Kerr modes with pair creation on a star with three arms

The a are boson annihilation operators, with no limit on the numbers n = a†a. Enclose the lowest eigenvalue E₀ of
  (a) H = 4a₁†a₁ + 4a₂†a₂ + 4a₃†a₃ + 4a₄†a₄ + 3a₁†²a₁² + a₂†²a₂² + a₃†²a₃² + a₄†²a₄² − (4a₁a₂ + 4a₁a₃ + 4a₁a₄ + 12a₁² + 12a₂² + 12a₃² + 12a₄² + h.c.)
  (b) H = −4a₂†a₂ − 4a₃†a₃ − 4a₄†a₄ + a₁†²a₁² + 3a₂†²a₂² + 3a₃†²a₃² + 3a₄†²a₄² − (6a₁a₂ + 6a₁a₃ + 6a₁a₄ + 6a₁² + 8a₂² + 8a₃² + 8a₄² + h.c.)
  (c) H = 6a₁†a₁ + 2a₂†a₂ + 2a₃†a₃ + 2a₄†a₄ + a₁†²a₁² + a₂†²a₂² + a₃†²a₃² + a₄†²a₄² − (a₁a₂ + a₁a₃ + a₁a₄ + 4a₁² + 8a₂² + 8a₃² + 8a₄² + h.c.)
  (d) H = −8a₁†a₁ − 8a₂†a₂ + a₃†a₃ + a₄†a₄ + 2a₁†²a₁² + a₂†²a₂² + 2a₃†²a₃² + 2a₄†²a₄² − (4a₁a₂ + a₁a₃ + a₁a₄ + 8a₁² + 8a₂² + 2a₃² + 2a₄² + h.c.)

Bounds are rounded outwards (lower ones down, upper ones up). Percentages come from the rounded numbers as printed.

(a) With |A|² = A†A, put each term that changes the n's into a square:
  4|a₁ − a₂†|² = 4 + 4a₁†a₁ + 4a₂†a₂ − (4a₁a₂ + h.c.)
  4|a₁ − a₃†|² = 4 + 4a₁†a₁ + 4a₃†a₃ − (4a₁a₃ + h.c.)
  4|a₁ − a₄†|² = 4 + 4a₁†a₁ + 4a₄†a₄ − (4a₁a₄ + h.c.)
  (12/5)|−5 + a₁²|² = 60 + (12/5)a₁†²a₁² − (12a₁² + h.c.)
  |−12 + a₂²|² = 144 + a₂†²a₂² − (12a₂² + h.c.)
  |−12 + a₃²|² = 144 + a₃†²a₃² − (12a₃² + h.c.)
  |−12 + a₄²|² = 144 + a₄†²a₄² − (12a₄² + h.c.)
Since a†²a² = n(n − 1), what is left is −504 and a function of each whole number n:
  (3/5)n₁(n₁ − 1) − 8n₁ ≥ −154/5, at n₁ = 7
  nothing on site 2
  nothing on site 3
  nothing on site 4
The squares are nonnegative, so adding all this gives E₀ ≥ −2674/5 = −534.8.

For an upper bound, take coherent states with α = (2.5, 3.5, 3.5, 3.5), which replace each a and a† by its α. Then ⟨H⟩ = 4·6.25 + 4·12.25 + 4·12.25 + 4·12.25 + 3·39.0625 + 150.0625 + 150.0625 + 150.0625 − 8·8.75 − 8·8.75 − 8·8.75 − 24·6.25 − 24·12.25 − 24·12.25 − 24·12.25 = −502.625.

Hence −534.8 ≤ E₀ ≤ −502.625, a gap of 6.4% of the trial energy's depth below the vacuum (at 0).

(b) Take
  |2a₁ − 3a₂†|² = 9 + 4a₁†a₁ + 9a₂†a₂ − (6a₁a₂ + h.c.)
  |2a₁ − 3a₃†|² = 9 + 4a₁†a₁ + 9a₃†a₃ − (6a₁a₃ + h.c.)
  |2a₁ − 3a₄†|² = 9 + 4a₁†a₁ + 9a₄†a₄ − (6a₁a₄ + h.c.)
  (1/2)|−12 + a₁²|² = 72 + (1/2)a₁†²a₁² − (6a₁² + h.c.)
  (8/5)|−5 + a₂²|² = 40 + (8/5)a₂†²a₂² − (8a₂² + h.c.)
  (8/5)|−5 + a₃²|² = 40 + (8/5)a₃†²a₃² − (8a₃² + h.c.)
  (8/5)|−5 + a₄²|² = 40 + (8/5)a₄†²a₄² − (8a₄² + h.c.)
What is left is −219 and
  (1/2)n₁(n₁ − 1) − 12n₁ ≥ −78, at n₁ = 12
  (7/5)n₂(n₂ − 1) − 13n₂ ≥ −37, at n₂ = 5
  (7/5)n₃(n₃ − 1) − 13n₃ ≥ −37, at n₃ = 5
  (7/5)n₄(n₄ − 1) − 13n₄ ≥ −37, at n₄ = 5
So E₀ ≥ −408.

For an upper bound, take coherent states with α = (3.4, 2.2, 2.2, 2.2). Then ⟨H⟩ = −4·4.84 − 4·4.84 − 4·4.84 + 133.6336 + 3·23.4256 + 3·23.4256 + 3·23.4256 − 12·7.48 − 12·7.48 − 12·7.48 − 12·11.56 − 16·4.84 − 16·4.84 − 16·4.84 = −353.936.

Hence −408 ≤ E₀ ≤ −353.936, a gap of 15% of the trial energy's depth below the vacuum (at 0).

(c) Take
  (1/3)|3a₁ − a₂†|² = 1/3 + 3a₁†a₁ + (1/3)a₂†a₂ − (a₁a₂ + h.c.)
  (1/6)|3a₁ − 2a₃†|² = 2/3 + (3/2)a₁†a₁ + (2/3)a₃†a₃ − (a₁a₃ + h.c.)
  (1/6)|3a₁ − 2a₄†|² = 2/3 + (3/2)a₁†a₁ + (2/3)a₄†a₄ − (a₁a₄ + h.c.)
  |−4 + a₁²|² = 16 + a₁†²a₁² − (4a₁² + h.c.)
  |−8 + a₂²|² = 64 + a₂†²a₂² − (8a₂² + h.c.)
  |−8 + a₃²|² = 64 + a₃†²a₃² − (8a₃² + h.c.)
  |−8 + a₄²|² = 64 + a₄†²a₄² − (8a₄² + h.c.)
What is left is −629/3 and
  nothing on site 1
  (5/3)n₂ ≥ 0, at n₂ = 0
  (4/3)n₃ ≥ 0, at n₃ = 0
  (4/3)n₄ ≥ 0, at n₄ = 0
So E₀ ≥ −629/3 ≥ −209.6667.

For an upper bound, take coherent states with α = (1.8, 2.8, 2.8, 2.8). Then ⟨H⟩ = 6·3.24 + 2·7.84 + 2·7.84 + 2·7.84 + 10.4976 + 61.4656 + 61.4656 + 61.4656 − 2·5.04 − 2·5.04 − 2·5.04 − 8·3.24 − 16·7.84 − 16·7.84 − 16·7.84 = −171.1056.

Hence −209.6667 ≤ E₀ ≤ −171.1056, a gap of 23% of the trial energy's depth below the vacuum (at 0).

(d) Take
  (2/3)|3a₁ − 2a₂†|² = 8/3 + 6a₁†a₁ + (8/3)a₂†a₂ − (4a₁a₂ + h.c.)
  (1/2)|a₁ − 2a₃†|² = 2 + (1/2)a₁†a₁ + 2a₃†a₃ − (a₁a₃ + h.c.)
  (1/2)|a₁ − 2a₄†|² = 2 + (1/2)a₁†a₁ + 2a₄†a₄ − (a₁a₄ + h.c.)
  |−8 + a₁²|² = 64 + a₁†²a₁² − (8a₁² + h.c.)
  (2/3)|−12 + a₂²|² = 96 + (2/3)a₂†²a₂² − (8a₂² + h.c.)
  (1/3)|−3 + 2a₃²|² = 3 + (4/3)a₃†²a₃² − (2a₃² + h.c.)
  (1/3)|−3 + 2a₄²|² = 3 + (4/3)a₄†²a₄² − (2a₄² + h.c.)
What is left is −518/3 and
  n₁(n₁ − 1) − 15n₁ ≥ −64, at n₁ = 8
  (1/3)n₂(n₂ − 1) − (32/3)n₂ ≥ −272/3, at n₂ = 16
  (2/3)n₃(n₃ − 1) − n₃ ≥ −1, at n₃ = 1
  (2/3)n₄(n₄ − 1) − n₄ ≥ −1, at n₄ = 1
So E₀ ≥ −988/3 ≥ −329.3334.

For an upper bound, take coherent states with α = (2.8, 3.6, 1.2, 1.2). Then ⟨H⟩ = −8·7.84 − 8·12.96 + 1.44 + 1.44 + 2·61.4656 + 167.9616 + 2·2.0736 + 2·2.0736 − 8·10.08 − 2·3.36 − 2·3.36 − 16·7.84 − 16·12.96 − 4·1.44 − 4·1.44 = −302.7328.

Hence −329.3334 ≤ E₀ ≤ −302.7328, a gap of 8.8% of the trial energy's depth below the vacuum (at 0).